Sums of squares for the quantum Ashkin–Teller chain

Each cell n ∈ ℤ has two spins ½, with Pauli matrices (Xₙ, Yₙ, Zₙ) and (X′ₙ, Y′ₙ, Z′ₙ), and

H = Σₙ [−XₙXₙ₊₁ − X′ₙX′ₙ₊₁ − Zₙ − Z′ₙ + 1.5 (XₙX′ₙXₙ₊₁X′ₙ₊₁ + ZₙZ′ₙ)].

Bound the ground-state energy per cell, e, by writing H as a constant plus squares.

Bounds are rounded outwards (lower ones down, upper ones up), but values after ≈ are rounded to the nearest. Gaps come from the printed numbers, unless stated otherwise.

Term by term, e ≥ −7. Anticommuting terms do better: (−X₁X₂ − Z₁)² = 2, (−Z′₁ + 1.5X₁X′₁X₂X′₂)² = 3.25 and (−X′₁X′₂ + 1.5Z₁Z′₁)² = 3.25, so e ≥ −√2 − √3.25 − √3.25 ≥ −5.020.

A square A†A has a nonnegative mean, and a Pauli string's lies in [−1, 1]. Write ≃ for equality once summed over translates.
A = 3 − 2Z′₁ + 3Z₁Z′₁ − 2X′₁X′₂ has A†A = 26 − 12Z₁ − 12Z′₁ + 18Z₁Z′₁ − 12X′₁X′₂.
The summand of H is then ≃ (1/12) A†A − 13/6 − X₁X₂ + (3/2) X₁X′₁X₂X′₂, so e ≥ −13/6 − 1 − 3/2 = −14/3 ≈ −4.6667.

A better choice:
B = 1 − X₁X₂ − X′₁X′₂ + X₁X′₁X₂X′₂ has B†B = 4 − 4X₁X₂ − 4X′₁X′₂ + 4X₁X′₁X₂X′₂.
C = 1 − Z₁ − Z′₁ + Z₁Z′₁ has C†C = 4 − 4Z₁ − 4Z′₁ + 4Z₁Z′₁.
The summand of H is then ≃ 0.25 B†B + 0.25 C†C − 2 + 0.5 Z₁Z′₁ + 0.5 X₁X′₁X₂X′₂, so e ≥ −2 − 0.5 − 0.5 = −3.

Matrix-product states of bond dimension χ give e ≤ −2.999999 (χ = 2 to 32). So the certificate is tight to 0.000001. The best product state found has −2.062500, which puts the correlation energy at about 0.937499. Gaps to −2.999999 below are fractions of that.

A semidefinite program finds the best squares built from all strings, of limited length, in a window of sites (ordered 1, 1′, 2, …), with leftover terms of H bounded by their size:

most factors | most sites spanned | window | strings | e ≥ | gap | time
1 | 1 | 4 | 13 | −5.250 | 240% | 0.01 s
1 | 1 | 12 | 37 | −5.220 | 237% | 0.01 s
2 | 2 | 4 | 40 | −3.267 | 28% | 0.01 s
2 | 2 | 10 | 112 | −3.249 | 27% | 0.06 s
2 | 3 | 6 | 100 | −3.000001 | 0.00021% | 0.04 s

So −3 ≤ e ≤ −2.999999. The row (2, 3, 6) falls from −3.000001 to −3.081 when the squares may not use XₙXₙ₊₁ anywhere, −3.081 without X′ₙX′ₙ₊₁, −3.079 without ZₙZ′ₙ, −3.075 without the identity, −3.0042 without XₙX′ₙ and −3.000011 without Zₙ. Dropping XₙY′ₙ or YₙX′ₙ alone widens its unrounded gap by under 1%. Other strings, which it uses no more than these, were not tested.

uncertified mean | best row's optimum | trial state
XₙXₙ₊₁ | 0.000 | 0.000
X′ₙX′ₙ₊₁ | 0.000 | 0.000
Zₙ | 0.000 | 0.000
Z′ₙ | 0.000 | 0.000
XₙX′ₙXₙ₊₁X′ₙ₊₁ | −1.000 | −1.000
ZₙZ′ₙ | −1.000 | −1.000